The scattering parameter of the finite-range potential r(1 − r³)² in two dimensions, |m| = 1, bounded by its Born series

In the continuum in two dimensions, H = −∇² + g v(r) (ħ = 1, mass ½), with v(r) = r(1 − r³)² for r < 1 and v = 0 beyond. At zero energy and |m| = 1 the radial function R approaches r − a/r. How tightly do N Born terms confine a at g = −23 and g = 600, and what changes with |m| = 2?

Bounds are rounded outwards (lower ones down, upper ones up), as is the limit on the eigenvalues x, but coefficients in formulas go to the nearest. Percentages, except shares of μ, come from the printed numbers.

Expand R/r = Σ(−g)ⁿfₙ from the free solution f₀ = 1. Later orders are bounded and solve −fₙ₊₁″ − 3fₙ₊₁′/r = v fₙ with fₙ₊₁′(1) = −2fₙ₊₁(1). Then a = m₀g − m₁g² + m₂g³ − …, with mₙ = fₙ₊₁(1).

v f₀ = r − 2r⁴ + r⁷
f₁ = 1/18 − r³/15 + r⁶/24 − r⁹/99
m₀ = 9/440 ≈ 0.02045455
v f₁ = r/18 − 8r⁴/45 + 83r⁷/360 − 317r¹⁰/1980 + 49r¹³/792 − r¹⁶/99
f₂ = 337/142560 − r³/270 + r⁶/270 − 83r⁹/35640 + 317r¹²/332640 − 49r¹⁵/201960 + r¹⁸/35640
m₁ = 81/104720 ≈ 0.0007734912
m₂ ≈ 0.00003055443, m₃ ≈ 1.214316×10⁻⁶, m₄ ≈ 4.830720×10⁻⁸, m₅ ≈ 1.922042×10⁻⁹, m₆ ≈ 7.647618×10⁻¹¹

These are moments of a positive measure μ on the eigenvalues x of the Birman–Schwinger kernel K = √v (−∇²)⁻¹ √v, and a = ∫ g dμ/(1 + gx). Here Tr K = 1/18 ≈ 0.055556 and Tr K² = 13/7920 ≈ 0.0016414, which exceeds each x², so 0 < x < 1/24. For g > −24, Jensen's inequality for dμ shows that (9g/440)/(1 + 9g/238) is below a for repulsion and above it for attraction. For x dμ it gives a ≤ 9g/440 − (81g²/104720)/(1 + 0.0395020g). For (1 − 24x)dμ, whose mean is (m₁ − 24m₂)/(m₀ − 24m₁) ≈ 0.0212534, it gives a ≥ 0.00385932g/(1 + 0.0212534g) + 0.0165952g/(1 + g/24). With m₀m₂ − m₁² ≈ 2.6688×10⁻⁸, m₀m₃ − m₁m₂ ≈ 1.2047×10⁻⁹ and m₁m₃ − m₂² ≈ 5.6895×10⁻¹², the two-point Gauss rule sharpens the first formula to (9g/440 + 0.000149816g²)/(1 + 0.0451395g + 0.000213182g²). Decimals are shown rounded, while these formulas, the Born sums and the bounds use unrounded ones. The tables use such rules for N moments, fixing nodes at the ends of the range as needed (Radau, Lobatto), and gaps are relative to a as found by direct integration.

At g = −23 the sector has no bound state, since 23 < 24:
N | Born sum | lower | upper | gap
1 | −0.4705 | −11.30 | −0.47 | 206%
2 | −0.8796 | −10.30 | −3.61 | 127%
3 | −1.251 | −9.34 | −4.94 | 84%
4 | −1.591 | −7.76 | −5.2463 | 48%
5 | −1.902 | −5.44 | −5.25509 | 3.5%
6 | −2.187 | −5.2654 | −5.2555459 | 0.19%
7 | −2.447 | −5.25571 | −5.25555274 | 0.0030%
Direct integration (uncertified) gives −5.25555292, so the four-term sum misses by 70% and the Gauss rule by 0.18%.

At g = 600 the series diverges, its radius being below m₀/m₁ ≈ 26.44:
N | Born sum | lower | upper | gap
1 | 12.27 | 0.472 | 12.3 | 1800%
2 | −266.2 | 0.518 | 1.563 | 159%
3 | 6334 | 0.551 | 1.000 | 68%
4 | −151000 | 0.631 | 0.933 | 46%
5 | 3605000 | 0.633 | 0.677 | 6.7%
6 | −8.607×10⁷ | 0.6532 | 0.675 | 3.3%
7 | 2.055×10⁹ | 0.6534 | 0.6569 | 0.53%
Direct integration (uncertified) gives 0.6557, so the upper bound has 92% of the slack at N = 4. The hard sphere's a ≤ 1 beats the upper bound up to N = 2.

With |m| = 2, R approaches r² − a/r², R/r² = Σ(−g)ⁿfₙ, f₀ = 1 and −fₙ₊₁″ − 5fₙ₊₁′/r = v fₙ with fₙ₊₁′(1) = −4fₙ₊₁(1):
v f₀ = r − 2r⁴ + r⁷
f₁ = 1/36 − r³/21 + r⁶/30 − r⁹/117
m₀ = 9/1820 ≈ 0.004945055
v f₁ = r/36 − 13r⁴/126 + 197r⁷/1260 − 503r¹⁰/4095 + 59r¹³/1170 − r¹⁶/117
f₂ = 769/1474200 − r³/756 + 13r⁶/7560 − 197r⁹/147420 + 503r¹²/786240 − 59r¹⁵/333450 + r¹⁸/46332
m₁ = 81/1217216 ≈ 0.00006654530
m₂ ≈ 1.004959×10⁻⁶, m₃ ≈ 1.556423×10⁻⁸
Now Tr K = 1/36 ≈ 0.027778 and Tr K² = 89/327600 ≈ 0.00027167, so 0 < x < 1/60. For g > −60, 0.00157055g/(1 + 0.00656045g) + 0.00337451g/(1 + g/60) ≤ a ≤ 9g/1820 − (81g²/1217216)/(1 + 53253g/3526250). At g = −23 that is −0.16841 ≤ a ≤ −0.16767, around the integrated −0.1679586, a gap of 0.44% instead of 84%. The Gauss rule (9g/1820 + 0.0000256379g²)/(1 + 0.0186415g + 0.0000476322g²) gives a ≤ −0.1679519. Numerically, the largest x is 1/63.99 instead of 1/25.13, and its share of μ 82% instead of 94%.